Onsager's lower bound for Ta²⁵⁺

Ta²⁵⁺ (cadmium-like tantalum) has 48 electrons and a fixed nucleus, with H = Σᵢ(−½∇ᵢ² − 73/rᵢ) + W (continuum, nonrelativistic, atomic units), where W sums 1/rᵢⱼ over 1128 pairs. Bound its lowest energy E by replacing W with a one-electron potential.

Bounds are rounded outwards (lower ones down, upper ones up). Gaps and percentages come from the printed numbers.

The Hartree–Fock determinant [Kr] 4d¹⁰ 4f² ³H gives E ≤ −14528. Its repulsion, 4064, is a spherical Hartree energy of 4330 less X = 266 for exchange and self-interaction. Dropping W leaves hydrogenic shells with 2, 8, 18 and 20 electrons, so E ≥ −73²(2/2 + 8/8 + 18/18 + 20/32) ≥ −19318.

Smear each electron into a unit cloud ∝ exp(−|x − xᵢ|²/s²). By Newton's theorem two clouds repel by at most 1/rᵢⱼ, and the 48 clouds minus any screening charge σ have positive Coulomb energy, a square that we drop. If σ is a sum of Gaussians with charges q and radii a,

W ≥ Σᵢu(rᵢ) − D,  u(r) = Σq erf(r/√(a² + s²))/r − 1/(√(2π)s),  D = ΣΣqq′/√(π(a² + a′²)).

The electrons are now independent, so E is at least the sum of the 48 lowest levels of −½∇² − 73/r + u, less D. One Gaussian, with q = 40.2, a = 0.17 and s = 0.053, makes u = 40.2 erf(r/√0.031709)/r − 1/(0.053√(2π)) and D = 40.2²/(0.17√(2π)) ≤ 3792.40. Sturm counts bound the levels from below, per electron: 1s² −2418.79, 2s² −438.22, 2p⁶ −433.01, 3s² −124.46, 3p⁶ −117.98, 3d¹⁰ −103.09, 4s² −59.87, 4p⁶ −57.00, 4d¹⁰ −51.05, 4f² −42.34, so E ≥ −11356.70 − 3792.40 ≥ −15150.

Mean radii run from 0.021 to 0.47, so let each electron take, at each r, the allowed s that makes u largest. Each row refits the parameters (the first four rows start from the later ones), and its gap is measured from −14528.

Gaussians in σ | total charge | allowed widths | E ≥ | gap | gap/X | seconds
1 | 40.2 | 0.053 | −15150 | 622 | 2.34 | 0.7
3 | 48.1 | 0.046 | −14987 | 459 | 1.73 | 0.7
4 | 48 | 0.028, 0.085 | −14852 | 324 | 1.22 | 1
4 | 48.09 | 0.024, 0.053, 0.13 | −14814 | 286 | 1.08 | 1
1 | 39.5 | all | −15023 | 495 | 1.86 | 0.5
2 | 46.2 | all | −14805 | 277 | 1.04 | 0.6
3 | 47.6 | all | −14783 | 255 | 0.959 | 2
4 | 47.9 | all | −14781 | 253 | 0.951 | 2

Of the first row's gap, more Gaussians alone remove 26%, free widths alone 20%, and both 59%.

With the single width 0.046, (q, a) = (5.3, 0.058), (16.4, 0.13), (26.4, 0.38) gives D ≤ 4066.44 and, per electron, the lower bounds 1s² −2384.35, 2s² −423.42, 2p⁶ −413.66, 3s² −122.41, 3p⁶ −115.83, 3d¹⁰ −101.02, 4s² −50.59, 4p⁶ −47.67, 4d¹⁰ −41.76, 4f² −34.11, so E ≥ −10920.52 − 4066.44 ≥ −14987.

The last row's (q, a) = (1.7, 0.02), (5.5, 0.057), (15.7, 0.14), (25, 0.39) gives D ≤ 4228.58 (the unrounded sum of self-energies near 57.6, 212, 702, 639 and cross terms near 175, 213, 123, 645, 394, 1069). At a few radii, with one term for each Gaussian and the smeared electron's self-energy last, adding the terms as rounded:

r | best s | u(r) | screened charge 73 − ru
0.01 | 0.014 | 74 + 105 + 126 + 72 − 28 = 349 | 69.5
0.02 | 0.016 | 62 + 101 + 125 + 72 − 25 = 335 | 66.3
0.05 | 0.025 | 33.1 + 81.8 + 119.6 + 71.8 − 16.0 = 290.3 | 58.5
0.1 | 0.039 | 17.0 + 52.8 + 105.1 + 70.4 − 10.2 = 235.1 | 49.5
0.2 | 0.067 | 8.5 + 27.5 + 73.1 + 65.7 − 6.0 = 168.8 | 39.2
0.5 | 0.16 | 3.40 + 11.00 + 31.37 + 45.33 − 2.49 = 88.61 | 28.7
1 | 0.39 | 1.70 + 5.50 + 15.69 + 24.74 − 1.02 = 46.61 | 26.4

Its lowest levels, beside those of the bare nucleus:

subshell | electrons | −73²/2n² | level ≥ | running sum
1s | 2 | −2665 | −2331.17 | −4662.34
2s | 2 | −666 | −411.88 | −5486.10
2p | 6 | −666 | −397.30 | −7869.90
3s | 2 | −296 | −118.99 | −8107.88
3p | 6 | −296 | −112.04 | −8780.12
3d | 10 | −296 | −98.69 | −9767.02
4s | 2 | −167 | −46.03 | −9859.08
4p | 6 | −167 | −43.00 | −10117.08
4d | 10 | −167 | −37.40 | −10491.08
4f | 2 | −167 | −30.22 | −10551.52

So E ≥ −10551.52 − 4228.58 ≥ −14781, and the gap of 253 is 1.7% of the upper bound's size and 6.2% of the repulsion. Deleting each Gaussian in turn, without refitting, costs 56, 256, 857 and 688.

Evaluating each step in the determinant splits the gap (uncertified):

source | first row | last row
smearing | 270 | 111
square: clouds about their spherical mean | 190 | 139
square: that mean minus σ | 144 | 1
the rest: orbital relaxation, mesh and rounding | 18 | 2

The hole energy, u minus the potential of σ, stands in for exchange. Per electron:

orbital | ⟨r⟩ | s there | exchange | hole energy | ratio
1s | 0.021 | 0.016 | −25.5 | −38.8 | 1.5
2s | 0.088 | 0.036 | −10.5 | −18.2 | 1.7
2p | 0.074 | 0.032 | −10.4 | −20.2 | 1.9
3s | 0.22 | 0.073 | −5.09 | −9.25 | 1.8
3p | 0.21 | 0.070 | −4.95 | −9.74 | 2.0
3d | 0.19 | 0.064 | −4.78 | −10.3 | 2.2
4s | 0.47 | 0.15 | −2.57 | −4.75 | 1.8
4p | 0.47 | 0.15 | −2.41 | −4.79 | 2.0
4d | 0.47 | 0.15 | −2.08 | −4.74 | 2.3
4f | 0.45 | 0.14 | −2.00 | −4.57 | 2.3

Summed over the determinant's electrons, hole energies overshoot exchange by 27, 74, 92 and 50 in shells n = 1, 2, 3 and 4. The gap is 8.8 times the 4f orbital's binding energy, 28.9, far too coarse for ionization energies.